Building the Kantorovich potential of five electrons on 9 sites of a square lattice

A finite lattice model has five electrons, at most one per site. The sites are A (1,0), B (0,1), C (2,1), D (0,2), E (1,2), F (0,3), G (1,3), H (2,3), J (0,4):

    A
  B   C
  D E
  F G H
  J

The Coulomb pair energy 60/r is rounded to w = 60, 42, 30, 27, 21, 20, 19, 17, 15 at squared distances r² = 1, 2, 4, 5, 8, 9, 10, 13, 17. The mean occupations are ρ = A 0.7, B 0.5, C 0.9, D 0.5, E 0.7, F 0.4, G 0.5, H 0.5, J 0.3. A plan is a mixture of configurations (lists of occupied sites) with these means, and V is the least mean repulsion of any plan. No quantum state with these occupations has less.

The pair energies are
   B  C  D  E  F  G  H  J
A 42 42 27 30 19 20 19 15
B    30 60 42 30 27 21 20
C       27 42 21 27 30 17
D          60 60 42 27 30
E             42 60 42 27
F                60 30 60
G                   60 42
H                      27

Given any potential u on the sites, call a configuration's repulsion minus its sum of u its net energy. If c is the lowest of the 126 net energies, averaging gives V ≥ c + Σ u_i ρ_i. Start from the Fermi–Amaldi potential, 4/5 of Σ_{j≠i} w_ij ρ_j, rounded: u = A 100, B 126, C 103, D 146, E 149, F 136, G 145, H 115, J 103. The lowest are ABEFH, ADEHJ, with c = 317 − 100 − 126 − 149 − 136 − 115 = −309, so V ≥ −309 + 618.3 = 309.3.

If every lowest configuration has at most k electrons in a set S, but ρ(S) > k, raising u on S by δ gains δ(ρ(S) − k), until a fuller configuration ties. Each step scans many sets for an S with a large gain. It lists the configurations that are lowest, then one that ties with them soonest and its present net energy.
1. S = ABCDE has ρ = 3.3 but gets 3 from ABEFH, ADEHJ. ACDEJ has 4 there, at 317 − 100 − 103 − 146 − 149 − 103 = −284, so δ = 25. Now u = (125, 151, 128, 171, 174, 136, 145, 115, 103), c = −384, V ≥ 316.8.
2. S = CEGH has ρ = 2.6 but gets 2 from ABEFH, ACDEJ, ADEHJ. BCEFH has 3 there, at 330 − 151 − 128 − 174 − 136 − 115 = −374, so δ = 10. Now u = (125, 151, 138, 171, 184, 136, 155, 125, 103), c = −404, V ≥ 322.8.
3. S = ACEGH has ρ = 3.3 but gets 3 from ABEFH, ACDEJ, ADEHJ, BCEFH. ACDEH has 4 there, at 346 − 125 − 138 − 171 − 184 − 125 = −397, so δ = 7. Now u = (132, 151, 145, 171, 191, 136, 162, 132, 103), c = −425, V ≥ 324.9.
4. S = ABC has ρ = 2.1 but gets at most 2 from ABEFH, ACDEH, ACDEJ, ADEHJ, BCEFH. ABCEG has 3 there, at 362 − 132 − 151 − 145 − 191 − 162 = −419, so δ = 6. Now u = (138, 157, 151, 171, 191, 136, 162, 132, 103), c = −437, V ≥ 325.5.
5. S = DFG has ρ = 1.4 but gets 1 from ABCEG, ABEFH, ACDEH, ACDEJ, BCEFH. ACDEG has 2 there, at 377 − 138 − 151 − 171 − 191 − 162 = −436, so δ = 1. Now u = (138, 157, 151, 172, 191, 137, 163, 132, 103), c = −438, V ≥ 325.9.

The lowest configurations can now be mixed into ρ, and such a plan attains the bound:
probability | configuration | repulsion | sum of u
0.3 | ACDGJ | 42 + 27 + 20 + 15 + 27 + 27 + 17 + 42 + 30 + 42 = 289 | 727
0.3 | BCEFH | 30 + 42 + 30 + 21 + 42 + 21 + 30 + 42 + 42 + 30 = 330 | 768
0.1 | ABCEG | 42 + 42 + 30 + 20 + 30 + 42 + 27 + 42 + 27 + 60 = 362 | 800
0.1 | ABEFH | 42 + 30 + 19 + 19 + 42 + 30 + 21 + 42 + 42 + 30 = 317 | 755
0.1 | ACDEG | 42 + 27 + 30 + 20 + 27 + 42 + 27 + 60 + 42 + 60 = 377 | 815
0.1 | ACDEH | 42 + 27 + 30 + 19 + 27 + 42 + 30 + 60 + 27 + 42 = 346 | 784
Hence V = 0.3·289 + 0.3·330 + 0.1·362 + 0.1·317 + 0.1·377 + 0.1·346 = 325.9, which is 60.57 below the mean field, Σ_{i<j} w_ij ρ_i ρ_j = 386.47. Relative to that 60.57, the gap was 27% initially, 15% after step 1, 1.7% after step 3 and 0.66% after step 4.

Other starting points would have given:
trial potential | u, rounded | lowest | V ≥ | gap
zero | 0, 0, 0, 0, 0, 0, 0, 0, 0 | ACDHJ | 261 | 107%
the Hartree potential Σ_{j≠i} w_ij ρ_j | 125, 158, 129, 183, 186, 170, 181, 144, 128 | ABEFH | 307.2 | 31%
the potential of ρ less the one unit of charge nearest the site (its own first) | 112, 128, 125, 153, 168, 134, 151, 114, 92 | ACDGJ | 318.7 | 12%